Boundary terms in a cluster bound for the Emery model on the CuO₂ plane

Spin-½ holes move on an infinite two-dimensional lattice with sites A, B and C in each cell. A is copper, and the rest oxygen. Each cell's bonds, with the far end's cell offset in brackets, are of two types:
  α (Cu–O): A–B, A–C, B–A(1,0), C–A(0,1), with t = 1
  β (O–O): B–C, B–C(1,0), C–B(0,1), B–C(1,−1), with t = 0.5
Coordination numbers are 4 for A, and 6 for B and C.

  H = −Σ_bonds t T_ij + Σ_sites [U d_i + ε n_i],

with T_ij = Σ_σ (c†_iσ c_jσ + h.c.), n_i = n_i↑ + n_i↓ and d_i = n_i↑ n_i↓. Here U = 10, ε = 0 on A; U = 4, ε = 2 on B and C. There are n = 1/4 holes per site, or 3/4 per cell, and e is the ground-state energy per site.

Take the cluster A00 B00 C00 A01 B01, with sites numbered 1 to 5 in that order. Sites are named by position, so B10 is site B of cell (1,0). Which equalities between the means of equivalent operators raise its lower bound on e most, starting from equal weights?

Bounds are rounded outwards (lower ones down, upper ones up). Gaps and percentages come from the printed numbers.

Averaging a ground state over the lattice's symmetries keeps its energy and gives equivalent terms equal means. The equivalent sites are B ~ C. So if a cluster operator h has the same total coefficient, for each type of term, as one cell of H − μ Σ n_i, then 3e − 0.75μ = ⟨h⟩, which is at least the lowest level λ of h over all sectors of particle number and Sᶻ. Each bound has its own best μ, and a cluster's means refer to a mixture of the lowest states of h with the right density. The cluster has the bonds α 12 13 34 45, β 23 35. Equal weights give
  h = −(T_12 + T_13 + T_23 + T_34 + T_35 + T_45) + 5(d_1 + d_4) + (8/3)(d_2 + d_3 + d_5) + (4/3)(n_2 + n_3 + n_5) − μ[(2/3)(n_2 + n_3 + n_5) + 0.5(n_1 + n_4)],
and e ≥ −0.7099 at μ ≈ −2.20. The largest sector has 100 states. Some of the means that should agree are (uncertified)
  n_2 0.135, n_3 0.324;
  T_12 0.432, T_13 0.653.

Upper bounds come from trial states. Uncorrelated sites, filled at random so as to minimize just the on-site terms, have energy 0. A Hartree–Fock state in a doubled cell (local spins up to 0.21, hardly any net spin) gives e ≤ −0.4486. Separate strips holding 13/16 of the bonds, in matrix-product states of bond dimension 50, give e ≤ −0.4268. A gap is the distance from a lower bound to −0.4486, relative to the energy 0.4486 gained over the uncorrelated sites.

If operators F and G are equivalent in the lattice, a multiple of F − G may be added to h, and the best one forces ⟨F⟩ = ⟨G⟩. Below, operators are averaged over the permutations generated by (1 4)(2 5). We write X_ij = Σ_σ (c†_iσ c_jσ + h.c.) n_i,−σ, Y_ij = Σ_σ (c†_iσ c_jσ + h.c.)(n_i,−σ − n_j,−σ)² and R_kij = c†_k↑ c†_k↓ (c_i↓ c_j↑ + c_j↓ c_i↑) + h.c. For the five types of operator whose means disagree most, among simple ones on up to three orbitals, imposing just the most violated relation gives
  T_13 − T_12, with mean 0.221: e ≥ −0.6730;
  n_3 − n_2, with mean 0.189: e ≥ −0.6659;
  Y_13 − Y_12, with mean 0.069: e ≥ −0.6902;
  X_31 − X_21, with mean 0.052: e ≥ −0.6939;
  n_1 n_3 − n_1 n_2, with mean 0.031: e ≥ −0.6936.
Each step below makes such trials and keeps the best, reoptimizing all coefficients. An arrow is a translation, and ~ another symmetry.
step | F | G | their sites | ⟨F⟩, ⟨G⟩ before | both after | lower bound | its rise as a share of the starting gap
1 | n_3 | n_2 | C00 ~ B00 | 0.324, 0.135 | 0.195 | −0.6659 | 17%
2 | T_12 | T_13 | A00 B00 ~ A00 C00 | 0.523, 0.509 | 0.515 | −0.6630 | 1.1%
3 | R_312 | R_213 | C00 A00 B00 ~ B00 A00 C00 | 0.031, 0.021 | 0.027 | −0.6617 | 0.5%

Step 3 brings in operators that h did not contain. Rounded to three decimals, the final certificate, at μ = −2.04, adds to h
  3.396(n_3 − n_2) + 1.516(T_12 − T_13) + 0.806(R_312 − R_213).
With 0, 1, 2, … holes the lowest levels are about 0.00, −0.455, −0.455, 0.66, 1.97, 5.22, 8.76, 13.26, 18.87, 27.83, 38.24. The proved minimum gives e ≥ [−0.4550 − 2.04 × 0.75]/3 ≥ −0.6617.

Optimizing the weights of H's terms imposes 3 relations and gives −0.6619. Whole families, with S_i the spin at i, P_ij = c†_i↑ c†_i↓ c_j↓ c_j↑ + h.c. and S_ij = ½ c†_i σ c_j + h.c. (σ being the Pauli matrices), add to that:
family | more relations | lower bound | share of that gap closed
+ n_i n_j | 1 | −0.6616 | 0.1%
+ S_i·S_j | 1 | −0.6616 | 0.1%
+ X_ij | 3 | −0.6616 | 0.1%
+ Y_ij | 1 | −0.6616 | 0.1%
+ n_k T_ij | 1 | −0.6616 | 0.1%
+ S_k·S_ij | 1 | −0.6616 | 0.1%
+ R_kij | 1 | −0.6616 | 0.1%
+ the families on up to two orbitals together | 11 | −0.6616 | 0.1%
+ the families on up to three orbitals together | 17 | −0.6616 | 0.1%
The single families' largest mismatches at the optimized weights are n_1 n_2 0.024 against n_1 n_3 0.023; S_1·S_3 −0.017 against S_1·S_2 −0.018; X_21 0.0273 against X_31 0.0265; Y_12 0.053 against Y_13 0.051; n_2 T_13 0.040 against n_3 T_12 0.038; S_3·S_12 −0.029 against S_2·S_13 −0.030; R_312 0.0273 against R_213 0.0265.
The families P_ij, n_i d_j, d_i d_j, d_k T_ij, n_k S_i·S_j and d_k S_i·S_j, with eight relations in all, gain next to nothing alone and have no row. The last row took <0.1 s from a warm start, and the three chosen relations reach 99.8% of its gain over their starting point.

The gap 0.2130 of the best bound splits among the terms of H by the difference of their uncertified means:
term | coefficient per site | mean in the bound | in the best trial state | part of the gap
d_i on A | 10/3 | 0.0033 | 0.0044 | 0.004
d_i on B and C | 8/3 | 0.0039 | 0.0038 | −0.0003
n_i on B and C | 4/3 | 0.1981 | 0.1560 | −0.056
T_ij on α bonds | −4/3 | 0.5153 | 0.4078 | 0.143
T_ij on β bonds | −2/3 | 0.3900 | 0.2068 | 0.122

Result: −0.6616 ≤ e ≤ −0.4486, a gap of 47%. The lower bound comes from adding the family n_i n_j, by a separate certificate that is not shown.